Handy–Bessis bounds for the asymmetric double well x⁸ − 5x⁵ − x⁴ − 0.25x³ − 2x²

A particle on the whole line has H = p² + V, with V = x⁸ − 5x⁵ − x⁴ − 0.25x³ − 2x² and ħ = 2m = 1. V has a local minimum of −23.0 at x ≈ 1.54; a local minimum of −0.397 at x ≈ −0.569; a local maximum of 0 at x = 0. Bound the lowest level, E₀.

Bounds, including derived ones, are rounded outwards (lower ones down, upper ones up). Widths come from the printed numbers.

The lowest state has no node, so μₜ = ∫xᵗψ dx are the moments of a positive measure. For a test function h, (H − E)h = R with
  R = −h″ + (x⁸ − 5x⁵ − x⁴ − 0.25x³ − 2x² − E)h.
At E = E₀, ∫Rψ dx = 0. Taking h = xᵗ gives
  μₜ₊₈ − 5μₜ₊₅ − μₜ₊₄ − 0.25μₜ₊₃ − 2μₜ₊₂ − Eμₜ − t(t − 1)μₜ₋₂ = 0
With μ₀ = 1, in terms of E, μ₁, μ₂, μ₃, μ₄, μ₅, μ₆ and μ₇,
  μ₈ = E + 2μ₂ + 0.25μ₃ + μ₄ + 5μ₅
  μ₉ = Eμ₁ + 2μ₃ + 0.25μ₄ + μ₅ + 5μ₆
  μ₁₀ = 2 + Eμ₂ + 2μ₄ + 0.25μ₅ + μ₆ + 5μ₇
  μ₁₁ = 5E + 6μ₁ + 10μ₂ + 1.25μ₃ + Eμ₃ + 5μ₄ + 27μ₅ + 0.25μ₆ + μ₇

Their Hankel matrix must be positive. For instance,
  μ₆μ₈ − μ₇² = Eμ₆ + 2μ₂μ₆ + 0.25μ₃μ₆ + μ₄μ₆ + 5μ₅μ₆ − μ₇² ≥ 0
Where that fails, some h has R > 0, which the integral above forbids at E₀. At E = −18,
  h = x⁴ − 6x³ + 13x² − 12.2x + 4.44
  h″ = 12x² − 36x + 26
  R = x¹² − 6x¹¹ + 13x¹⁰ − 17.2x⁹ + 33.44x⁸ − 59.25x⁷ + 47.5x⁶ − 1.25x⁵ − 9.39x⁴ − 84.71x³ + 213.12x² − 183.6x + 53.92
R is positive, with minimum 0.019 at x ≈ 1.53. As h > 0 too, the local energy E + R/h exceeds E, and E₀ > −18 (Barta).
At E = 0,
  h = x⁸ − 3x⁷ − 5x⁶ + 10x⁵ + 23x⁴ − 40x² − 40x + 4
  h″ = 56x⁶ − 126x⁵ − 150x⁴ + 200x³ + 276x² − 80
  R = x¹⁶ − 3x¹⁵ − 5x¹⁴ + 5x¹³ + 37x¹² + 27.75x¹¹ − 86.25x¹⁰ − 157.75x⁹ − 11.5x⁸ + 174.25x⁷ + 138x⁶ + 156x⁵ + 236x⁴ − 121x³ − 284x² + 80
R is positive, with minimum 1.6 at x ≈ 0.648. Here h changes sign at x ≈ 0.0916 and 1.94. Kept only where h < 0, so that hR < 0, the test function is a trial state of energy below E, so E₀ < 0.
The table has the best bounds found as more moments are used, each with an exactly checked h. Diagonalization guides the search for E. The interval's width is relative to the first excitation energy, E₁ − E₀ ≈ 12.2.

moments up to | matrix size | E₀ | width | seconds
x⁸ | 5 | ≥ −23.1 | — | 0.02
x¹⁰ | 6 | ≥ −23.1 | — | 0.03
x¹² | 7 | ≥ −17.7 | — | 0.03
x¹⁴ | 8 | [−14.9, 1.1] | 1.3 | 0.05
x¹⁶ | 9 | [−14.7, −3.0] | 0.96 | 0.07
x²⁰ | 11 | [−12.5, −9.7] | 0.23 | 0.08
x²⁴ | 13 | [−11.92, −11.23] | 0.057 | 0.1
x²⁸ | 15 | [−11.55, −11.37] | 0.015 | 0.2
x³² | 17 | [−11.522, −11.482] | 0.0033 | 0.3
x⁴⁰ | 21 | [−11.4946, −11.4927] | 1.6×10⁻⁴ | 0.5

Any positive factor may multiply both the measure and the test function, which changes the recursion. With moments up to x²⁴, and factors scaled to the diagonalized state's size:

factor | E₀ | width
exp(−0.05x²) | [−11.90, −11.21] | 0.057
exp(−0.13x²) | [−11.86, −11.17] | 0.057
exp(−0.3x²) | [−11.76, −11.06] | 0.057
exp(−0.01x⁴) | [−11.87, −11.23] | 0.052
exp(−0.03x⁴) | [−11.76, −11.23] | 0.043
exp(−0.08x⁴) | [−11.59, −11.25] | 0.028

With the factor exp(−0.08x⁴),
  R = −h″ + 0.64x³h′ + (x⁸ − 0.1024x⁶ − 5x⁵ − x⁴ − 0.25x³ − 1.04x² − E)h
  μₜ₊₈ − 0.1024μₜ₊₆ − 5μₜ₊₅ − μₜ₊₄ − 0.25μₜ₊₃ + 0.08(8t − 13)μₜ₊₂ − Eμₜ − t(t − 1)μₜ₋₂ = 0
At E = −13.5,
  h = x⁸ − 3x⁷ + 20x⁴ − 34x³ + 25.3x² − 12x + 4.8
  h′ = 8x⁷ − 21x⁶ + 80x³ − 102x² + 50.6x − 12
  h″ = 56x⁶ − 126x⁵ + 240x² − 204x + 50.6
  R = x¹⁶ − 3x¹⁵ − 0.1024x¹⁴ − 4.6928x¹³ + 34x¹² − 31.25x¹¹ + 28.082x¹⁰ − 118.8384x⁹ + 165.70928x⁸ − 136.7712x⁷ + 17.10848x⁶ + 77.755x⁵ + 274.272x⁴ − 455.4x³ + 96.558x² + 42x + 14.2
R is positive, with minimum 0.079 at x ≈ 1.54. Also h > 0, so E₀ > −13.5.

moments up to | E₀ with this factor | width | seconds
x⁸ | ≥ −22.1 | — | 0.02
x¹⁰ | [−19.8, 4.6] | 2.0 | 0.05
x¹² | [−18.1, −0.9] | 1.4 | 0.04
x¹⁴ | [−14.7, −2.9] | 0.97 | 0.05
x¹⁶ | [−12.9, −5.5] | 0.61 | 0.06
x²⁰ | [−12.4, −11.07] | 0.11 | 0.1
x²⁴ | [−11.59, −11.25] | 0.028 | 0.2
x²⁸ | [−11.540, −11.471] | 0.0057 | 0.2
x³² | [−11.4982, −11.484] | 0.0012 | 0.3
x⁴⁰ | [−11.49358, −11.49311] | 3.9×10⁻⁵ | 0.6

Let E* be the lowest level for V = x⁸ − 5x⁵ − x⁴ − 0.125x³ − 2x². With test functions exp(−0.08x⁴) h,
  R = −h″ + 0.64x³h′ + (x⁸ − 0.1024x⁶ − 5x⁵ − x⁴ − 0.125x³ − 1.04x² − E)h
  μₜ₊₈ − 0.1024μₜ₊₆ − 5μₜ₊₅ − μₜ₊₄ − 0.125μₜ₊₃ + 0.08(8t − 13)μₜ₊₂ − Eμₜ − t(t − 1)μₜ₋₂ = 0
  μ₈ = (5000E + 5200μ₂ + 625μ₃ + 5000μ₄ + 25000μ₅ + 512μ₆)/5000
  μ₉ = (5000Eμ₁ + 2000μ₃ + 625μ₄ + 5000μ₅ + 25000μ₆ + 512μ₇)/5000
At E = −18,
  h = x⁴ − 8x³ + 21x² − 20.2x + 7.26
  h′ = 4x³ − 24x² + 42x − 20.2
  h″ = 12x² − 48x + 42
  R = x¹² − 8x¹¹ + 20.8976x¹⁰ − 24.3808x⁹ + 44.1096x⁸ − 95.05652x⁷ + 81.776576x⁶ − 25.765x⁵ + 18.305x⁴ − 136.8275x³ + 358.4496x² − 315.6x + 88.68
R is positive, with minimum 0.049 at x ≈ 1.53. Also h > 0, so E* > −18.
Moments up to x⁴⁰ put E* in [−11.13830, −11.13783], and E* − E₀ in [0.35481, 0.35575].